Four estimates tested against bounds for the Bose–Hubbard model on an open chain of four sites

The bonds ⟨ij⟩ are 1–2, 2–3, 3–4. N bosons have H = −Σ t(bᵢ†bⱼ + bⱼ†bᵢ) + Σ U nᵢ(nᵢ − 1)/2. On which side of the lowest eigenvalue E₀ do the usual estimates from three moments of a state φ fall?
  (a) N = 2; t = 1; U = 8; φ is built from a configuration of lowest energy
  (b) N = 2; t = 2 on 2–3 and 1 elsewhere; U = 12 on sites 1, 4 and 8 elsewhere; φ is built from a configuration of lowest energy
  (c) N = 2; t = 1; U = 4; φ is built from a configuration of lowest energy

Bounds are rounded outwards (lower ones down, upper ones up), while estimates and Ritz values are rounded to the nearest. Percentages come from the rounded numbers as printed.

(a) Use the symmetric wavefunction ψ of the N positions, labelled by the sites' occupations. A hop from a site with n bosons then carries a factor n. No off-diagonal element is positive, so by Perron–Frobenius some ground state is nonnegative and has every symmetry. Up to the site permutation (1 4)(2 3), the amplitudes (with their weights) are ψ₁ on 2000 (2), ψ₂ on 1100 (4), ψ₃ on 1010 (4), ψ₄ on 1001 (2), ψ₅ on 0200 (2), ψ₆ on 0110 (2). The weight w counts the configurations that share an amplitude, times N!/Π nᵢ!. H is symmetric for the squared norm Σ wψ², and ⟨H⟩ = Σ wψ(Hψ)/Σ wψ². On the amplitudes, H acts as
  (Hψ)₁ = 8ψ₁ − 2ψ₂
  (Hψ)₂ = −ψ₁ − ψ₃ − ψ₅
  (Hψ)₃ = −ψ₂ − ψ₄ − ψ₆
  (Hψ)₄ = −2ψ₃
  (Hψ)₅ = −2ψ₂ + 8ψ₅ − 2ψ₆
  (Hψ)₆ = −2ψ₃ − 2ψ₅

φ = (0, 1, 0, 0, 0, 0) has Hφ = (−2, 0, −1, 0, −2, 0) and H²φ = (−16, 5, 0, 2, −16, 6). Its means of H, H² and H³ are 0/4, 20/4, 128/4, so its energy is η = 0, with variance σ² = 5 and third central moment κ = 32. In the span of φ and Hφ, the Ritz values are η + y ± √(y² + σ²) with y = κ/(2σ²), here 16/5 ± √(256/25 + 5) ≈ −0.704, 7.104, and φ's squared overlap with the lower state is p = [1 + y/√(y² + σ²)]/2 ≈ 0.910.

For any positive ψ, the lowest level is a weighted average of the entry-by-entry ratios Hψ/ψ, as the overlap of ψ with that nonnegative ground state shows. So the least ratio is a lower bound (Barta), while ⟨H⟩ is an upper bound. ψ = (6, 31, 53, 43, 17, 57) gives Hψ = (−14, −76, −131, −106, −40, −140), with ratios of about −2.33, −2.45, −2.47, −2.47, −2.35, −2.46. The least gives E₀ ≥ −131/53 ≥ −2.4717, and ⟨H⟩ = (−168 − 9424 − 27772 − 9116 − 1360 − 15960)/(72 + 3844 + 11236 + 3698 + 578 + 6498) = −1100/447 ≤ −2.4608.

Hence −2.4717 ≤ E₀ ≤ −2.4608, a gap of 0.44% of the trial energy's depth below the best unsymmetrized configuration (at 0). Numerically (uncertified) E₀ ≈ −2.4609, so the lower bound has over 99% of the slack.

Set against that enclosure, the estimates from φ (with the Ritz values and p unrounded) are
  Weinstein, η − σ: −2.236, above E₀
  Temple, η − σ²/(β − η) with the upper Ritz value for β: −0.704, above E₀
  Davidson, which multiplies the lower Ritz value's gain on η by 2 − p: −0.767, above E₀
  connected moments, η − σ⁴/κ: −0.781, above E₀
Temple's formula has returned the lower Ritz value, an upper bound: it needs a β that is at most the second level. Weinstein's interval η ± σ always holds some level, but here not the lowest.

(b) Now
  (Hψ)₁ = 12ψ₁ − 2ψ₂
  (Hψ)₂ = −ψ₁ − 2ψ₃ − ψ₅
  (Hψ)₃ = −2ψ₂ − ψ₄ − ψ₆
  (Hψ)₄ = −2ψ₃
  (Hψ)₅ = −2ψ₂ + 8ψ₅ − 4ψ₆
  (Hψ)₆ = −2ψ₃ − 4ψ₅

φ = (0, 1, 0, 0, 0, 0) has Hφ = (−2, 0, −2, 0, −2, 0) and H²φ = (−24, 8, 0, 4, −16, 12). Its means of H, H² and H³ are 0/4, 32/4, 160/4, so η = 0, with σ² = 8 and κ = 40. The Ritz values are 5/2 ± √(25/4 + 8) ≈ −1.275, 6.275, and p ≈ 0.831.

ψ = (4, 27, 34, 20, 20, 43) gives Hψ = (−6, −92, −117, −68, −66, −148), with ratios of about −1.5, −3.41, −3.44, −3.4, −3.3, −3.44. The least gives E₀ ≥ −148/43 ≥ −3.4419, and ⟨H⟩ = (−48 − 9936 − 15912 − 2720 − 2640 − 12728)/(32 + 2916 + 4624 + 800 + 800 + 3698) ≤ −3.4175.

Hence −3.4419 ≤ E₀ ≤ −3.4175, a gap of 0.71% of the trial energy's depth below the best unsymmetrized configuration (at 0). Numerically E₀ ≈ −3.4183, so the lower bound has 97% of the slack.

Set against that enclosure, the estimates from φ (with the Ritz values and p unrounded) are
  Weinstein: −2.828, above E₀
  Temple: −1.275, above E₀
  Davidson: −1.490, above E₀
  connected moments: −1.600, above E₀

(c) Now
  (Hψ)₁ = 4ψ₁ − 2ψ₂
  (Hψ)₂ = −ψ₁ − ψ₃ − ψ₅
  (Hψ)₃ = −ψ₂ − ψ₄ − ψ₆
  (Hψ)₄ = −2ψ₃
  (Hψ)₅ = −2ψ₂ + 4ψ₅ − 2ψ₆
  (Hψ)₆ = −2ψ₃ − 2ψ₅

φ = (0, 1, 0, 0, 0, 0) has Hφ = (−2, 0, −1, 0, −2, 0) and H²φ = (−8, 5, 0, 2, −8, 6). Its means of H, H² and H³ are 0/4, 20/4, 64/4, so η = 0, with σ² = 5 and κ = 16. The Ritz values are 8/5 ± √(64/25 + 5) ≈ −1.150, 4.350, and p ≈ 0.791.

ψ = (8, 25, 37, 28, 21, 44) gives Hψ = (−18, −66, −97, −74, −54, −116), with ratios of about −2.25, −2.64, −2.62, −2.64, −2.57, −2.64. The least gives E₀ ≥ −37/14 ≥ −2.6429, and ⟨H⟩ = (−288 − 6600 − 14356 − 4144 − 2268 − 10208)/(128 + 2500 + 5476 + 1568 + 882 + 3872) ≤ −2.6247.

Hence −2.6429 ≤ E₀ ≤ −2.6247, a gap of 0.69% of the trial energy's depth below the best unsymmetrized configuration (at 0). Numerically E₀ ≈ −2.6249, so the lower bound has 99% of the slack.

Set against that enclosure, the estimates from φ (with the Ritz values and p unrounded) are
  Weinstein: −2.236, above E₀
  Temple: −1.150, above E₀
  Davidson: −1.390, above E₀
  connected moments: −1.563, above E₀